The order of the low levels of He₂H₂⁴⁺ (triangle with a tail, R = 1.5 bohr)

Two electrons move in the continuum around fixed nuclei: H(1), H(2) and He(1) form an equilateral triangle of side R, and He(2) is a distance R beyond He(1), on the line from the triangle's centre, where R = 1.5. In atomic units Ĥ = h₁ + h₂ + 1/r₁₂, with h = −∇²/2 − 1/r_H(1) − 1/r_H(2) − 2/r_He(1) − 2/r_He(2). Energies omit the nuclear repulsion, 1/1.5 + 2·2/1.5 + 4/1.5 + 2·2/2.898 ≈ 7.380. The point group is C2v, with H(1) at (0, 0.75, −1.37), H(2) at (0, −0.75, −1.37), He(1) at (0, 0, −0.07) and He(2) at (0, 0, 1.43). Levels are numbered 1¹A₁, 2¹A₁, … in each sector. How much of their order can be proved?

Bounds are rounded outwards (lower ones down, upper ones up). Gaps come from the printed numbers.

The states of h below −0.9 are counted by the eigenvalues above 1 of its Birman–Schwinger kernel. Expanding that in 2024 Sturmians, with a bound on the rest, shows that eigenvalue number 28 is at most 0.979, so there are only 27: 12×a₁ + 6×b₂ + 6×b₁ + 3×a₂. Gaussian orbitals |i⟩ approximate those, and 3×b₁ + 2×b₂ + 5×a₁ + a₂ more allow for correlation. Bounds on their residuals prove h ≥ Σ eᵢ|i⟩⟨i| − 0.9(1 − P), where P projects on all 38. These are the main ones used below, with their radius about the centre of charge, their mean inverse distance from each kind of centre (which shows where they sit) and their e:

orbital | √⟨r²⟩ | ⟨1/r_H(1)⟩ | ⟨1/r_He(1)⟩ | ⟨1/r_He(2)⟩ | e
1a₁ | 0.932 | 0.62 | 1.85 | 0.89 | −4.747
2a₁ | 1.50 | 0.51 | 0.91 | 1.75 | −3.817
3a₁ | 1.74 | 0.98 | 0.93 | 0.56 | −2.846
1b₂ | 1.65 | 0.74 | 0.76 | 0.49 | −2.627
1b₁ | 1.7 | 0.51 | 0.77 | 0.58 | −2.458
2b₂ | 2.1 | 0.62 | 0.57 | 0.60 | −2.000
4a₁ | 2.2 | 0.44 | 0.63 | 0.57 | −1.953
2b₁ | 2.3 | 0.48 | 0.53 | 0.56 | −1.796

Without repulsion a configuration has its bare energy, the sum of its e. A state with an electron outside P is only known to lie above −4.747 − 0.9 = −5.647, a ceiling on every bound from these orbitals. Bazley's projection restores part of the repulsion: by Cauchy–Schwarz, 1/r₁₂ is at least the operator that is (Q r₁₂ Q)⁻¹ on a set Q of configurations and 0 elsewhere, so that replacement lowers every level. Here Q holds all 1444 products, and the true Ĥ in the same space gives upper bounds (160 s). Each gap is relative to the level's distance below the one-electron ion at −4.744.

level | leading configuration (uncertified) | its bare energy | lower | upper | gap
1¹A₁ | (1a₁)² 92% | −4.747 − 4.747 = −9.494 | −8.528 | −8.471 | 1.5%
1³A₁ | 1a₁ 2a₁ 99% | −4.747 − 3.817 = −8.564 | −7.969 | −7.953 | 0.50%
2¹A₁ | 1a₁ 2a₁ 89% | −4.747 − 3.817 = −8.564 | −7.660 | −7.602 | 2.0%
2³A₁ | 1a₁ 3a₁ 98% | −4.747 − 2.846 = −7.593 | −7.029 | −7.012 | 0.75%
3¹A₁ | 1a₁ 3a₁ 60% | −4.747 − 2.846 = −7.593 | −6.952 | −6.900 | 2.4%
1³B₂ | 1a₁ 1b₂ 97% | −4.747 − 2.627 = −7.374 | −6.804 | −6.780 | 1.2%
1¹B₂ | 1a₁ 1b₂ 93% | −4.747 − 2.627 = −7.374 | −6.730 | −6.685 | 2.3%
4¹A₁ | (2a₁)² 57% | −3.817 − 3.817 = −7.634 | −6.689 | −6.607 | 4.4%
1³B₁ | 1a₁ 1b₁ 97% | −4.747 − 2.458 = −7.205 | −6.617 | −6.602 | 0.81%
1¹B₁ | 1a₁ 1b₁ 94% | −4.747 − 2.458 = −7.205 | −6.531 | −6.502 | 1.6%
2³B₂ | 1a₁ 2b₂ 96% | −4.747 − 2.000 = −6.747 | −6.244 | −6.225 | 1.3%
2¹B₂ | 1a₁ 2b₂ 88% | −4.747 − 2.000 = −6.747 | −6.232 | −6.208 | 1.6%
3³A₁ | 1a₁ 4a₁ 91% | −4.747 − 1.953 = −6.700 | −6.219 | −6.204 | 1.0%
4³A₁ | 2a₁ 3a₁ 93% | −3.817 − 2.846 = −6.663 | −6.208 | −6.192 | 1.1%
5¹A₁ | 1a₁ 4a₁ 87% | −4.747 − 1.953 = −6.700 | −6.187 | −6.164 | 1.6%
2¹B₁ | 1a₁ 2b₁ 90% | −4.747 − 1.796 = −6.543 | −6.077 | −6.063 | 1.1%
2³B₁ | 1a₁ 2b₁ 95% | −4.747 − 1.796 = −6.543 | −6.076 | −6.062 | 1.1%

The same calculation puts every other level at −6.041 or above, so exactly 9·1 + 8·3 = 33 states lie lower, counting each level's spin and spatial degeneracy. The proved order is 1¹A₁ < 1³A₁ < 2¹A₁ < 2³A₁ < 3¹A₁ < 1³B₂ < {1¹B₂, 4¹A₁, 1³B₁} < 1¹B₁ < {2³B₂, 2¹B₂, 3³A₁, 4³A₁} < 5¹A₁ < {2¹B₁, 2³B₁}, with chains of overlapping enclosures in braces. Within braces, 1¹B₂ lies below 1³B₁; 2³B₂ lies below 3³A₁ and 4³A₁. Repulsion puts 1³B₂ below 4¹A₁, although 1a₁ 1b₂ starts 0.260 above (2a₁)².

Separate Temple–Lehmann bounds with correlated Gaussians narrow 1¹A₁ to [−8.4769332, −8.4768526], 1³A₁ to [−7.9547425, −7.9546852], 2¹A₁ to [−7.60878, −7.60782], 3¹A₁ to [−6.9089, −6.9062], 1³B₂ to [−6.784377, −6.783958] and 4¹A₁ to [−6.6225, −6.6178]. That sharpens the order to 1¹A₁ < 1³A₁ < 2¹A₁ < 2³A₁ < 3¹A₁ < 1³B₂ < 1¹B₂ < 4¹A₁ < 1³B₁ < 1¹B₁ < {2³B₂, 2¹B₂, 3³A₁, 4³A₁} < 5¹A₁ < {2¹B₁, 2³B₁}. Within braces, 2³B₂ lies below 3³A₁ and 4³A₁.

Where one configuration makes up at least half of both a triplet and a singlet of the same symmetry, the best of these enclosures test Hund's rule. The means are those of the pure configuration in each spin:

configuration | levels | ⟨r₁₂⟩ | ⟨1/r₁₂⟩ | singlet − triplet | lower level
1a₁ 2a₁ | 1³A₁, 2¹A₁ | 1.82, 1.29 | 0.622, 1.05 | [0.3459052, 0.3469225] | triplet
1a₁ 3a₁ | 2³A₁, 3¹A₁ | 1.93, 1.81 | 0.598, 0.820 | [0.1031, 0.1228] | triplet
1a₁ 1b₂ | 1³B₂, 1¹B₂ | 1.89, 1.69 | 0.619, 0.764 | [0.053958, 0.099377] | triplet
1a₁ 1b₁ | 1³B₁, 1¹B₁ | 1.85, 1.65 | 0.631, 0.783 | [0.071, 0.115] | triplet
1a₁ 2b₂ | 2³B₂, 2¹B₂ | 2.13, 2.09 | 0.544, 0.594 | [−0.007, 0.036] | undecided
1a₁ 4a₁ | 3³A₁, 5¹A₁ | 2.22, 2.19 | 0.522, 0.591 | [0.017, 0.055] | triplet
1a₁ 2b₁ | 2³B₁, 2¹B₁ | 2.28, 2.26 | 0.510, 0.542 | [−0.015, 0.013] | undecided